Local energies for the Ising model in a tilted field on the complete bipartite graph of 2 + 3 sites

The bonds ⟨ij⟩ are 1–3, 1–4, 1–5, 2–3, 2–4, 2–5. With Pauli matrices, H = Σ J ZᵢZⱼ − Σ h Xᵢ − Σ b Zᵢ. Enclose the lowest eigenvalue E₀ for
  (a) J = −2; h = 3; b = 1
  (b) J = −1; h = 4; b = 1

Bounds are rounded outwards (lower ones down, upper ones up). Percentages come from the rounded numbers as printed.

(a) No off-diagonal element is positive, so by Perron–Frobenius some ground state is nonnegative and has every symmetry. Up to the site permutations (3 4 5), (1 2) and (3 4), the amplitudes (with their weights) are ψ₁ on ↑↑↑↑↑ (1), ψ₂ on ↓↑↑↑↑ (2), ψ₃ on ↑↑↓↑↑ (3), ψ₄ on ↓↓↑↑↑ (1), ψ₅ on ↓↑↓↑↑ (6), ψ₆ on ↑↑↓↓↑ (3), ψ₇ on ↓↓↓↑↑ (3), ψ₈ on ↓↑↓↓↑ (6), ψ₉ on ↑↑↓↓↓ (1), ψ₁₀ on ↓↓↓↓↑ (3), ψ₁₁ on ↓↑↓↓↓ (2), ψ₁₂ on ↓↓↓↓↓ (1). The weight w counts the configurations that share an amplitude. H is symmetric for the squared norm Σ wψ², and ⟨H⟩ = Σ wψ(Hψ)/Σ wψ². On the amplitudes, H acts as
  (Hψ)₁ = −17ψ₁ − 6ψ₂ − 9ψ₃
  (Hψ)₂ = −3ψ₁ − 3ψ₂ − 3ψ₄ − 9ψ₅
  (Hψ)₃ = −3ψ₁ − 7ψ₃ − 6ψ₅ − 6ψ₆
  (Hψ)₄ = −6ψ₂ + 11ψ₄ − 9ψ₇
  (Hψ)₅ = −3ψ₂ − 3ψ₃ − ψ₅ − 3ψ₇ − 6ψ₈
  (Hψ)₆ = −6ψ₃ + 3ψ₆ − 6ψ₈ − 3ψ₉
  (Hψ)₇ = −3ψ₄ − 6ψ₅ + 5ψ₇ − 6ψ₁₀
  (Hψ)₈ = −6ψ₅ − 3ψ₆ + ψ₈ − 3ψ₁₀ − 3ψ₁₁
  (Hψ)₉ = −9ψ₆ + 13ψ₉ − 6ψ₁₁
  (Hψ)₁₀ = −6ψ₇ − 6ψ₈ − ψ₁₀ − 3ψ₁₂
  (Hψ)₁₁ = −9ψ₈ − 3ψ₉ + 3ψ₁₁ − 3ψ₁₂
  (Hψ)₁₂ = −9ψ₁₀ − 6ψ₁₁ − 7ψ₁₂
The row sums are −32, −18, −22, −4, −16, −12, −10, −14, −2, −16, −12, −22, so E₀ ≥ −32 (Gershgorin).

For any positive ψ, the lowest level is a weighted average of the entry-by-entry ratios Hψ/ψ, as the overlap of ψ with that nonnegative ground state shows. So the least ratio is a lower bound (Barta), while ⟨H⟩ is an upper bound. ψ = (6, 2, 2, 1, 1, 1, 1, 1, 1, 1, 1, 1) gives Hψ = (−132, −36, −44, −10, −22, −18, −10, −14, −2, −16, −12, −22), with ratios −22, −18, −22, −10, −22, −18, −10, −14, −2, −16, −12, −22. The least gives E₀ ≥ −22, and ⟨H⟩ = (−792 − 144 − 264 − 10 − 132 − 54 − 30 − 84 − 2 − 48 − 24 − 22)/(36 + 8 + 12 + 1 + 6 + 3 + 3 + 6 + 1 + 3 + 2 + 1) = −803/41 ≤ −19.5853.

ψ = (73, 17, 22, 5, 8, 7, 4, 4, 3, 3, 3, 4) gives Hψ = (−1541, −357, −463, −83, −161, −144, −61, −83, −42, −63, −48, −73), with ratios of about −21.11, −21, −21.05, −16.6, −20.125, −20.57, −15.25, −20.75, −14, −21, −16, −18.25. The least gives E₀ ≥ −1541/73 ≥ −21.1096, and ⟨H⟩ = (−112493 − 12138 − 30558 − 415 − 7728 − 3024 − 732 − 1992 − 126 − 567 − 288 − 292)/(5329 + 578 + 1452 + 25 + 384 + 147 + 48 + 96 + 9 + 27 + 18 + 16) ≤ −20.9562.

Hence −21.1096 ≤ E₀ ≤ −20.9562, a gap of 3.9% of the trial energy's depth below the best unsymmetrized configuration (at −17). Numerically (uncertified) E₀ ≈ −20.9870, so the lower bound has 80% of the slack.

(b) Now
  (Hψ)₁ = −11ψ₁ − 8ψ₂ − 12ψ₃
  (Hψ)₂ = −4ψ₁ − 3ψ₂ − 4ψ₄ − 12ψ₅
  (Hψ)₃ = −4ψ₁ − 5ψ₃ − 8ψ₅ − 8ψ₆
  (Hψ)₄ = −8ψ₂ + 5ψ₄ − 12ψ₇
  (Hψ)₅ = −4ψ₂ − 4ψ₃ − ψ₅ − 4ψ₇ − 8ψ₈
  (Hψ)₆ = −8ψ₃ + ψ₆ − 8ψ₈ − 4ψ₉
  (Hψ)₇ = −4ψ₄ − 8ψ₅ + 3ψ₇ − 8ψ₁₀
  (Hψ)₈ = −8ψ₅ − 4ψ₆ + ψ₈ − 4ψ₁₀ − 4ψ₁₁
  (Hψ)₉ = −12ψ₆ + 7ψ₉ − 8ψ₁₁
  (Hψ)₁₀ = −8ψ₇ − 8ψ₈ + ψ₁₀ − 4ψ₁₂
  (Hψ)₁₁ = −12ψ₈ − 4ψ₉ + 3ψ₁₁ − 4ψ₁₂
  (Hψ)₁₂ = −12ψ₁₀ − 8ψ₁₁ − ψ₁₂
The row sums are −31, −23, −25, −15, −21, −19, −17, −19, −13, −19, −17, −21, so E₀ ≥ −31.

ψ = (6, 4, 4, 2, 3, 3, 2, 3, 2, 2, 2, 2) gives Hψ = (−146, −80, −92, −46, −67, −61, −42, −49, −38, −46, −46, −42), with ratios of about −24.33, −20, −23, −23, −22.33, −20.33, −21, −16.33, −19, −23, −23, −21. The least gives E₀ ≥ −73/3 ≥ −24.3334, and ⟨H⟩ = (−876 − 640 − 1104 − 92 − 1206 − 549 − 252 − 882 − 76 − 276 − 184 − 84)/(36 + 32 + 48 + 4 + 54 + 27 + 12 + 54 + 4 + 12 + 8 + 4) = −6221/295 ≤ −21.0881.

ψ = (17, 9, 10, 5, 7, 6, 5, 5, 4, 5, 4, 5) gives Hψ = (−379, −199, −222, −107, −143, −130, −101, −111, −76, −95, −84, −97), with ratios of about −22.29, −22.11, −22.2, −21.4, −20.43, −21.67, −20.2, −22.2, −19, −19, −21, −19.4. The least gives E₀ ≥ −379/17 ≥ −22.2942, and ⟨H⟩ = (−6443 − 3582 − 6660 − 535 − 6006 − 2340 − 1515 − 3330 − 304 − 1425 − 672 − 485)/(289 + 162 + 300 + 25 + 294 + 108 + 75 + 150 + 16 + 75 + 32 + 25) = −1009/47 ≤ −21.4680.

Hence −22.2942 ≤ E₀ ≤ −21.4680, a gap of 7.9% of the trial energy's depth below the best unsymmetrized configuration (at −11). Numerically E₀ ≈ −21.5678, so the lower bound has 88% of the slack.